Boundary terms in a cluster bound for the Hubbard model of poly(butadiynylene vinylene)

An infinite chain of C6H2 units is modelled by one π orbital on each of the sites A, B, C, D, E, F (carbon). Each cell's bonds, with the far end's cell offset in brackets, are of four types:
  α: A–B, C–D, with t = 3
  β: E–F, with t = 2.6
  γ: B–C, with t = 2.2
  δ: D–E, F–A(1), with t = 2.2
Each site has two bonds.

  H = −Σ_bonds t T_ij + Σ_sites (U/2) q_i²,

with T_ij = Σ_σ (c†_iσ c_jσ + h.c.) and q_i = n_i − 1. Here U = 8. Energies are in eV. There are n = 7/6 electrons per site, or 7 per cell (the neutral chain has 6 per cell, so it is doped), and e is the ground-state energy per site.

Take the cluster B0 C0 D0 E0 F0, with sites numbered 1 to 5 in that order. Sites are named by position, so B1 is site B of cell 1. Which equalities between the means of equivalent operators raise its lower bound on e most, starting from equal weights?

Bounds are rounded outwards (lower ones down, upper ones up). Gaps and percentages come from the printed numbers.

Averaging a ground state over the lattice's symmetries keeps its energy and gives equivalent terms equal means. The equivalent sites are A ~ D, B ~ C and E ~ F. So if a cluster operator h has the same total coefficient, for each type of term, as one cell of H − μ Σ q_i, then 6e − μ = ⟨h⟩, which is at least the lowest level λ of h over all sectors of particle number and Sᶻ. Each bound has its own best μ, and a cluster's means refer to a mixture of the lowest states of h with the right density. The cluster has the bonds α 23, β 45, γ 12, δ 34. Equal weights give
  h = −6 T_23 − 2.6 T_45 − 2.2 T_12 − 4.4 T_34 + 8 q_3² + 4(q_1² + q_2² + q_4² + q_5²) − μ[2 q_3 + (q_1 + q_2 + q_4 + q_5)],
and e ≥ −1.7062 at μ ≈ 2.05. The largest sector has 100 states. Some of the means that should agree are (uncertified)
  q_1² 0.295, q_2² 0.376;
  q_4² 0.368, q_5² 0.283;
  q_1 0.250, q_2 0.107;
  q_4 0.154, q_5 0.187.

Upper bounds come from trial states. Uncorrelated sites, filled at random so as to minimize just the on-site terms, have energy 2/3. A Hartree–Fock state in a doubled cell (local spins up to 0.29, hardly any net spin, densities that differ by up to 0.06 on equivalent sites) gives e ≤ −1.1407. Matrix-product states of bond dimension 16, 40 and 100 give e ≤ −1.4413, −1.4522 and −1.4540. A gap is the distance from a lower bound to −1.4540, relative to the energy 2/3 + 1.4540 ≈ 2.1207 gained over the uncorrelated sites.

If operators O₁ and O₂ are equivalent in the lattice, a multiple of O₁ − O₂ may be added to h, and the best one forces ⟨O₁⟩ = ⟨O₂⟩. We write X_ij = Σ_σ (c†_iσ c_jσ + h.c.)(n_i,−σ − ½). For the five types of operator whose means disagree most, among simple ones on up to three orbitals, imposing just the most violated relation gives
  X_12 − X_21, with mean 0.199: e ≥ −1.6893;
  q_1 − q_2, with mean 0.143: e ≥ −1.6988;
  X_54 − X_45, with mean 0.139: e ≥ −1.7006;
  q_1 q_2² − q_2 q_1², with mean 0.117: e ≥ −1.6861;
  q_4² − q_5², with mean 0.085: e ≥ −1.7005.
Each step below makes such trials and keeps the best, reoptimizing all coefficients. An arrow is a translation, and ~ another symmetry.
step | O₁ | O₂ | their sites | ⟨O₁⟩, ⟨O₂⟩ before | both after | lower bound | its rise as a share of the starting gap
1 | q_1 q_2² | q_2 q_1² | B0 C0 ~ C0 B0 | 0.080, −0.037 | 0.015 | −1.6861 | 8.0%
2 | q_2² | q_1² | C0 ~ B0 | 0.375, 0.229 | 0.347 | −1.6709 | 6.0%
3 | q_1 | q_2 | B0 ~ C0 | 0.222, 0.142 | 0.181 | −1.6521 | 7.5%
4 | q_5 q_4² | q_4 q_5² | F0 E0 ~ E0 F0 | 0.052, −0.027 | 0.011 | −1.6453 | 2.7%
5 | q_4² | q_5² | E0 ~ F0 | 0.368, 0.272 | 0.339 | −1.6376 | 3.1%
6 | q_5 | q_4 | F0 ~ E0 | 0.194, 0.160 | 0.177 | −1.6318 | 2.3%
7 | X_21 | X_12 | C0 B0 ~ B0 C0 | 0.149, 0.139 | 0.144 | −1.6314 | 0.2%
8 | X_45 | X_54 | E0 F0 ~ F0 E0 | 0.160, 0.155 | 0.158 | −1.6310 | 0.2%

At step 3 the largest mismatch, 0.133 between X_54 and X_45, would have gained 0.0052, against 0.0188 for the one kept. Steps 1, 4, 7 and 8 bring in operators that h did not contain. Rounded to three decimals, the final certificate, at μ = 2.102, adds to h
  0.068(q_1 q_2² − q_2 q_1²) + 3.137(q_2² − q_1²) + 2.671(q_1 − q_2) + 0.327(q_5 q_4² − q_4 q_5²) + 2.671(q_4² − q_5²) + 1.933(q_5 − q_4) + 0.513(X_21 − X_12) + 0.721(X_45 − X_54).
With 0, 1, 2, … electrons the lowest levels are about 36.61, 17.16, 1.63, −7.50, −11.15, −11.888, −11.888, −9.94, −6.87, 0.52, 11.39. The proved minimum gives e ≥ [−11.8879 + 2.102]/6 ≥ −1.6310.

Optimizing the weights of H's terms imposes 4 relations and gives −1.6343. Whole families add to that:
family | more relations | lower bound | share of that gap closed
+ X_ij | 2 | −1.6310 | 1.8%
+ q_i q_j² | 2 | −1.6318 | 1.4%
+ the families on up to two orbitals together | 4 | −1.6310 | 1.8%
The single families' largest mismatches at the optimized weights are X_21 0.164 against X_12 0.121; q_2 q_1² 0.034 against q_1 q_2² 0.017.
The last row took <0.1 s from a warm start, and the eight chosen relations reach 100% of its gain over their starting point.

The gap 0.1770 of the best bound splits among the terms of H by the difference of their uncertified means:
term | coefficient per site | mean in the bound | in the best trial state | part of the gap
q_i² on A and D | 4/3 | 0.3498 | 0.3433 | −0.009
q_i² on B and C | 4/3 | 0.3575 | 0.3438 | −0.018
q_i² on E and F | 4/3 | 0.3437 | 0.3399 | −0.005
T_ij on α bonds | −1 | 1.3219 | 1.2887 | 0.033
T_ij on β bonds | −13/30 | 1.2866 | 1.1948 | 0.040
T_ij on γ bonds | −11/30 | 1.0979 | 0.8958 | 0.074
T_ij on δ bonds | −11/15 | 1.0231 | 0.9387 | 0.062

Result: −1.6310 ≤ e ≤ −1.4540 eV, a gap of 8.3%. The lower bound comes from step 8, as worked above. The best mean-field energy found, −1.1407, is too high by 0.3133 to 0.4903.